A correlation in the Ising model with couplings of both signs on the edge-decorated triangular lattice with two types of bond

The infinite edge-decorated triangular lattice has sites A, B, C and D in each cell (x,y). With a bare letter meaning cell 0, the bonds of type 1 are the translates of A–B, B–C(1,−1) and B–D; those of type 2 are the translates of A–B(−1,0), B–C and B–D(0,−1). Each site has a spin + or −, and δᵢⱼ is 1 for equal spins and 0 otherwise. The Boltzmann weight has a factor 2^δᵢⱼ for each bond of type 1 and (2/3)^δᵢⱼ for each bond of type 2. Up to a shift of the energy's zero, that is H = −ΣJσᵢσⱼ with βJ₁ = 0.347 and βJ₂ = −0.203. Bound ⟨δᵢⱼ⟩ on sites B and D(0,−1), averaged over the lattice's symmetries, in any periodic Gibbs state.

Bounds are rounded outwards (lower ones down, upper ones up), and the gaps between them come from the printed numbers.

Averaging over lattice symmetries and reversing all spins keeps a state Gibbs. In a Gibbs state any finite set of free sites has Boltzmann probabilities given its boundary (the Dobrushin–Lanford–Ruelle equations), but the boundary's distribution is unknown. So any quantity's average lies between its least and greatest conditional mean, and terms that average to zero by symmetry may be added to it first. The tables give these conditional means, with one boundary state for each distinct row of means, and in each ⟨X⟩ is the wanted average.

Let site 0 = A be free, with the boundary 1 = B, 2 = B(−1,0). Take X = δ₀₂.
boundary | odds +:− | X
++ | 4:3 | 4/7
+− | 3:1 | 1/4
X is least at +−, so ⟨X⟩ ≥ 1/4. X is greatest at ++, so ⟨X⟩ ≤ 4/7.

Let sites 0 = A and 1 = B be free, with the boundary 2 = B(−1,0), 3 = C(1,−1), 4 = D, 5 = A(1,0), 6 = C, 7 = D(0,−1). Take X = δ₀₂, Y = (δ₁₅ + δ₁₆ + δ₁₇)/3, V = (δ₀₃ + δ₀₄)/2 and W = δ₃₄. By symmetry ⟨X⟩ = ⟨Y⟩ and ⟨V⟩ = ⟨W⟩.
boundary | odds ++:+−:−+:−− | X | Y | V | W | X + (1/13)(X − Y) − (1/19)(V − W) | X − (3/14)(X − Y) + (1/19)(V − W)
++++++ | 64:27:48:81 | 91/220 | 28/55 | 91/220 | 1 | 0.437 | 0.403
+++++− | 16:3:12:9 | 19/40 | 17/30 | 19/40 | 1 | 0.496 | 0.467
++++−− | 12:1:9:3 | 13/25 | 29/75 | 13/25 | 1 | 0.556 | 0.466
+++−−− | 108:4:81:12 | 112/205 | 16/205 | 112/205 | 1 | 0.606 | 0.422
++−+++ | 16:27:12:81 | 43/136 | 7/34 | 1/2 | 0 | 0.2983 | 0.319
++−++− | 4:3:3:9 | 7/19 | 26/57 | 1/2 | 0 | 0.335 | 0.414
++−+−− | 12:4:9:12 | 16/37 | 53/111 | 1/2 | 0 | 0.403 | 2305/4921
++−−−− | 108:16:81:48 | 124/253 | 64/253 | 1/2 | 0 | 0.482 | 0.466
+−−+++ | 4:27:3:81 | 31/115 | 7/115 | 84/115 | 1 | 0.300 | 0.211
+−−++− | 4:12:3:36 | 16/55 | 62/165 | 39/55 | 1 | 0.300 | 0.294
+−−+−− | 12:16:9:48 | 28/85 | 149/255 | 57/85 | 1 | 0.327 | 0.367
+−−−−− | 108:64:81:192 | 172/445 | 256/445 | 273/445 | 1 | 0.392 | 0.407
X + (1/13)(X − Y) − (1/19)(V − W) is least at ++−+++, so ⟨X⟩ ≥ 0.2983. X − (3/14)(X − Y) + (1/19)(V − W) is greatest at ++−+−−, so ⟨X⟩ ≤ 2305/4921.

Using every such identity gives a linear program for the boundary states' probabilities. Each row below adds one set of free sites, which replaces any that it contains. Gaps are relative to |⟨δᵢⱼ⟩ − 1/2|, the distance from random states, which is 0.103 at the last row's midpoint.
region added | unknowns | ⟨δᵢⱼ⟩ ≥ | ⟨δᵢⱼ⟩ ≤ | gap | time
each single site | 12 | 0.250 | 0.572 | 313% | 0.01 s
B(−1,0), A | 20 | 0.308 | 0.471 | 158% | <0.01 s
A, B | 40 | 0.366 | 0.441 | 73% | 0.02 s
B(−1,0), C(−1,0), A | 40 | 0.373 | 0.433 | 58% | 0.02 s
A, B, A(1,0) | 40 | 0.382 | 0.419 | 36% | 0.02 s
D(−1,−1), B(−1,0), C(−1,0), A | 30 | 0.382 | 0.416 | 33% | 0.01 s
D(0,−1), A, B, C, A(1,0) | 20 | 0.384 | 0.414 | 29% | 0.01 s
D(0,−1), C(1,−1), A, B, C, A(1,0) | 20 | 0.385 | 0.411 | 25% | 0.01 s
D(0,−1), C(1,−1), A, B, C, D, A(1,0) | 10 | 0.385 | 0.411 | 25% | <0.01 s
D(−1,0), A, B, C, D, B(−1,1), C(−1,1), A(0,1) | 82 | 0.385 | 0.410 | 24% | 0.2 s

In row 9, the range is [0.349, 0.418] from one region and its own symmetries alone, the same with identities between single sites and [0.385, 0.411] with those between pairs. The largest shifts, in total variation, that each neighbour alone can cause in a site's distribution sum to as much as 3×1296/3913 + 3×60/301 ≈ 1.59, so Dobrushin's criterion does not apply. With the weight 2^(δᵢⱼ) changed to w^(δᵢⱼ), row 9 gives [0.397, 0.402] at w = 5/4, [0.393, 0.404] at w = 3/2, [0.372, 0.425] at w = 3 and [0.361, 0.444] at w = 5.